The mixture A₃B₃C in a two-dimensional trap, with Gaussian forces

Three bosons A of mass 6, three bosons B of mass 6 and one particle C of mass 1 move in ℝ², each with p²/2m + ½mx² (ħ = ω = 1). A pair at distance r has V = −exp(−r²) for AA, V = exp(−r²) for AB, V = 2 exp(−r²) for AC, V = 0.5 exp(−r²) for BB and V = exp(−r²) for BC. E is the ground-state energy.

Bounds, including those on the pairs' levels, are rounded outwards (lower ones down, upper ones up). The gap and percentages come from the printed numbers.

The total mass is 18 + 18 + 1 = 37. Post's identity makes H − 1 a sum of pair terms ½wp² + ½kr² + V, with k = mm′/37 and w = (m + m′)²/(37mm′). Bazley's projection certifies their levels.
pair | number | k | w | √(wk) | first order | level ≥
AA | 3 | 36/37 | 4/37 | 0.3243 | 0.3243 − 0.7500 | −0.4675
AB | 9 | 36/37 | 4/37 | 0.3243 | 0.3243 + 0.7500 | 0.9933
AC | 3 | 6/37 | 49/222 | 0.1892 | 0.1892 + 0.9231 | 0.5566
BB | 3 | 36/37 | 4/37 | 0.3243 | 0.3243 + 0.3750 | 0.6825
BC | 3 | 6/37 | 49/222 | 0.1892 | 0.1892 + 0.4615 | 0.4651
So E ≥ 1 − 3 × 0.4675 + 9 × 0.9933 + 3 × 0.5566 + 3 × 0.6825 + 3 × 0.4651 = 13.6498.

The internal kinetic energy of A₃ and B₃ can be reshared, since any normalized mix of pᵢ − P/N, pⱼ − P′/N′ and two species' relative momentum is conjugate to r, with P and P′ their total momenta. A share s from N bosons of total mass M gives like pairs w = 4s/M, and n unlike pairs √w = Σ√(s(N − 1)²/Mn) + √((M + M′)²/37MM′n). A gives 0.892 (was 18/37) to AA, 0.085 (was 18/37) to AB and 0.023 (was 1/37) to AC; B gives 0.26 (was 18/37) to AB, 0.698 (was 18/37) to BB and 0.042 (was 1/37) to BC (0.74 s to optimize).
pair | w, rounded down | √(wk) | first order | level ≥
AA | 0.892 × 2/9 ≥ 0.19822 | 0.4392 | 0.4392 − 0.6890 | −0.2938
AB | [√(0.085 × 2/81) + √(0.26 × 2/81) + √(4/333)]² ≥ 0.055476 | 0.2323 | 0.2323 + 0.8072 | 0.9482
AC | [√(0.023 × 2/27) + √(361/1998)]² ≥ 0.21747 | 0.1878 | 0.1878 + 0.9268 | 0.5552
BB | 0.698 × 2/9 ≥ 0.15511 | 0.3885 | 0.3885 + 0.3573 | 0.7296
BC | [√(0.042 × 2/27) + √(361/1998)]² ≥ 0.23120 | 0.1936 | 0.1936 + 0.4558 | 0.4686
Now E ≥ 1 − 3 × 0.2938 + 9 × 0.9482 + 3 × 0.5552 + 3 × 0.7296 + 3 × 0.4686 = 13.9126.

From above take exp(−½Σar²), with a = 1.7 for AA, 0.39 for AB, −0.0056 for AC, 0.78 for BB and 0.11 for BC. A pair has ⟨r²⟩ = R and ⟨exp(−r²)⟩ = (1 + R)^(−1), where R is its resistance in a network of conductances a. Modes within A have stiffness 3 × 1.7 + 3 × 0.39 − 1 × 0.0056 = 6.2644 and within B have stiffness 3 × 0.39 + 3 × 0.78 + 1 × 0.11 = 3.62. Energies are rounded up.
pair | R | (1/2)a(1/m + 1/m′) | (1/2)kR | ⟨V⟩ | all such pairs
AA | 2/6.2644 ≈ 0.3193 | 0.2834 | 0.1554 | −0.7579 | −0.9573
AB | (2/3)/6.2644 + (2/3)/3.62 + 1/3.4923 ≈ 0.5769 | 0.0650 | 0.2807 | 0.6342 | 8.8191
AC | (2/3)/6.2644 + 1/0.28484 ≈ 3.617 | −0.0032 | 0.2933 | 0.4332 | 2.1699
BB | 2/3.62 ≈ 0.5525 | 0.1300 | 0.2688 | 0.3221 | 2.1627
BC | (2/3)/3.62 + 1/0.3131 ≈ 3.378 | 0.0642 | 0.2739 | 0.2285 | 1.6998
With the centre of mass, E ≤ 14.8942.

So 13.9126 ≤ E ≤ 14.8942. The gap 0.9816 is 9.0% of the trial state's Σ|⟨V⟩| = 10.9, and resharing closed 21% of Post's. Gaussians of the unrounded widths overshoot the reshared levels by totals of 0.0052 for AA, 0.1330 for AB, 0.6041 for AC, 0.0050 for BB and 0.2041 for BC, leaving 0.0302 for the trial state's extra kinetic energy and rounding. Repulsion wins, as E is above the free 7.

Changing only AB gives:
V for AB | A's share to AB | Post | reshared | upper
−exp(−r²) | 0.488 | 0.502 | 0.668 | 1.552
0.5 exp(−r²) | 0.173 | 10.852 | 10.993 | 11.860
2 exp(−r²) | 0.164 | 17.460 | 17.623 | 19.900